Pairing of 27 active electrons in levels of a periodic 3×3×3 tight-binding lattice: quasi-spin bounds

The model keeps four levels at ε = 0, 3, 6, 9 (in model units), with room for 1, 6, 12, 8 time-reversed pairs. Of the 27 electrons, one in level 2 stays unpaired (seniority 1), and its fixed energy 3 is left out. With p_j pairs in level j, and S₊ = Σ S_j₊ creating a pair in any state,
H = 6 p₂ + 12 p₃ + 18 p₄ − G S₊S₋, G = 0.3.
Bound the lowest energy E in this sector.

Bounds are rounded outwards (lower ones down, upper ones up), and the terms that go into them to the safe side. Gaps come from the printed numbers, unless stated otherwise.

Blocking leaves Ω = 1, 5, 12, 8 places for 13 pairs. The levels are quasi-spins 1/2, 5/2, 6, 4, with S_j₊S_j₋ = p_j(Ω_j − p_j + 1). The Fermi sea p = (1, 5, 7, 0) gives E ≤ 114 − 0.3·(1·1 + 5·1 + 7·6) = 99.6. The total quasi-spin is ≤ 13, so its Casimir gives S₊S₋ ≤ 13·14 = 182 and E ≥ 114 − 0.3·182 = 59.4. The state φ that attains 182 fills each level to 1/2, and has energy (1/2)·318 − 54.6 ≤ 104.40.

Pair vibrations (RPA). Close the lowest three levels, with 18 pairs and energy 174. Let b = S_j₋/√Ω_j above and S_j₊/√Ω_j below. Then b†b is at most the number of excitations and [b, b†] ≤ 1, so Bogoliubov's sum of squares for true bosons, if stable, still bounds H from below. Give the bosons the coupling 0.12, and bound the other 0.18 of G by the Casimir. The modes solve
1/z + 5/(z − 6) + 12/(z − 12) + 8/(18 − z) = 1/0.12.
At z = 14.155 the left side is at most 0.0707 + 0.6132 + 5.5685 + 2.0807 < 1/0.12, so this chemical potential is stable, and the roots below that are ≤ 0.103, 6.517 and 14.155. Their shifts from the closed levels give the zero-point energy, and the five missing pairs count at the chemical potential, so E ≥ 174 − 5·14.155 − (0.103 − 0) − (6.517 − 6) − (14.155 − 12) − 0.18·182 ≥ 67.69.

Cauchy–Schwarz. Here the hole ordering S₊S₋ = S₋S₊ does better. With weights w = 0.021, 0.177, 0.502, 0.3 of sum 1, S₋S₊ ≤ Σ S_j₋S_j₊/w_j, so H ≥ Σ f_j(p_j) with convex f_j:
f₁ = −(0.3/0.021)(p + 1)(1 − p), increments 14.29
f₂ = 6 p − (0.3/0.177)(p + 1)(5 − p), increments 0.92, 4.31, 7.69, 11.08, 14.47
f₃ = 12 p − (0.3/0.502)(p + 1)(12 − p), increments 6.02, 7.22, 8.41, 9.61, …, 19.17
f₄ = 18 p − (0.3/0.3)(p + 1)(8 − p), increments 12.00, 14.00, 16.00, 18.00, 20.00, 22.00, 24.00, 26.00
The 13 smallest increments end at 14.00 (next: 14.29) and give p = (0, 4, 7, 2), so E ≥ −14.286 + 15.525 + 60.095 + 18 ≥ 79.33.

Two-level pieces. Write H as a sum of three pieces, each with one step of the spectrum and a share of G, so that E is at least the sum of their minima. With q pairs above level k, a piece is tridiagonal in q, for two quasi-spins that Perron–Frobenius makes maximal.
k | piece | quasi-spins | q | lowest ≥
1 | 6 q − 0.003 S₊S₋ | 1/2, 25/2 | 12 to 13 | 71.492
2 | 6 q − 0.123 S₊S₋ | 3, 10 | 7 to 13 | 27.355
3 | 6 q − 0.174 S₊S₋ | 9, 4 | 0 to 8 | −18.099
Piece 1 has diagonal (71.493, 77.493) and off-diagonal −0.003·(13). Shifted by −71.492, its pivots are 0.00100, 4.5 > 0.
Piece 2 has diagonal (29.208, 33.978, 39.24, 44.994, 51.24, 57.978, 65.208) and off-diagonal −0.123·(√624, √1080, √1320, √1320, √1080, √624). Shifted by −27.355, its pivots are 1.85, 1.53, 1.19, 0.910, 1.94, 22.2, 37 > 0.
Summing all three, E ≥ 80.74.

Barta. No off-diagonal element of H is positive, so E is at least the least local energy Hψ/ψ of any ψ > 0. With the amplitude Π x_j^p_j on each placement of the 13 pairs, Hψ/ψ = Σ 2ε_j p_j − G[13 + (Σ p_j/x_j)(Σ (Ω_j − p_j) x_j)]. For x = 1, 0.726, 0.416, 0.201, the five lowest of the 106 fillings p and the highest are
(1, 5, 7, 0): 114 − 0.3·(13 + 24.714·3.688) ≥ 82.75
(0, 0, 5, 8): 204 − 0.3·(13 + 51.8203·7.542) ≥ 82.85
(1, 0, 4, 8): 192 − 0.3·(13 + 50.4164·6.958) ≥ 82.86
(1, 1, 3, 8): 186 − 0.3·(13 + 49.39·6.648) ≥ 83.59
(0, 1, 4, 8): 198 − 0.3·(13 + 50.794·7.232) ≥ 83.89
(0, 0, 12, 1): 162 − 0.3·(13 + 33.822·6.037) ≥ 96.84
So E ≥ 82.75.

The projected BCS state (S₁₊ + 0.61 S₂₊ + 0.28 S₃₊ + 0.12 S₄₊)¹³|blocked⟩/13! has a squared norm of about 9.84×10⁻⁷, the t¹³ coefficient of (1 + t) (1 + 0.3721 t)⁵ (1 + 0.0784 t)¹² (1 + 0.0144 t)⁸. It has ⟨p⟩ ≈ 0.942, 4.28, 6.46, 1.32 and, from unrounded values, Σ 2ε_j⟨p_j⟩ ≤ 126.9843 and ⟨S₊S₋⟩ ≥ 134.4047, so E ≤ 126.9843 − 0.3·134.4047 ≤ 86.663. Barta's least and greatest local energies Hψ/ψ for a converged ψ > 0 (106 components, 10 ms) give 86.630 ≤ E ≤ 86.631, with ⟨p⟩ ≈ 0.941, 4.27, 6.42, 1.37. That upper bound is a gain of 12.969 on the sea, of which this projected state misses 0.25%.

The column G = 0.3 gives the gap from each lower bound above to 86.631, as a share of that gain. The other two use their own gains, and retuned, unrounded bounds.
method | G = 0.075 | G = 0.3 | G = 1.2 | time
Casimir | 1497% | 210% | 33% | <1 ms
bosons | 441% | 146% | 26% | 70 ms
Cauchy–Schwarz | 395% | 56% | 30% | 0.1 s
two-level pieces | 369% | 45% | 2.9% | 40 ms
Barta | 169% | 30% | 1.7% | 30 ms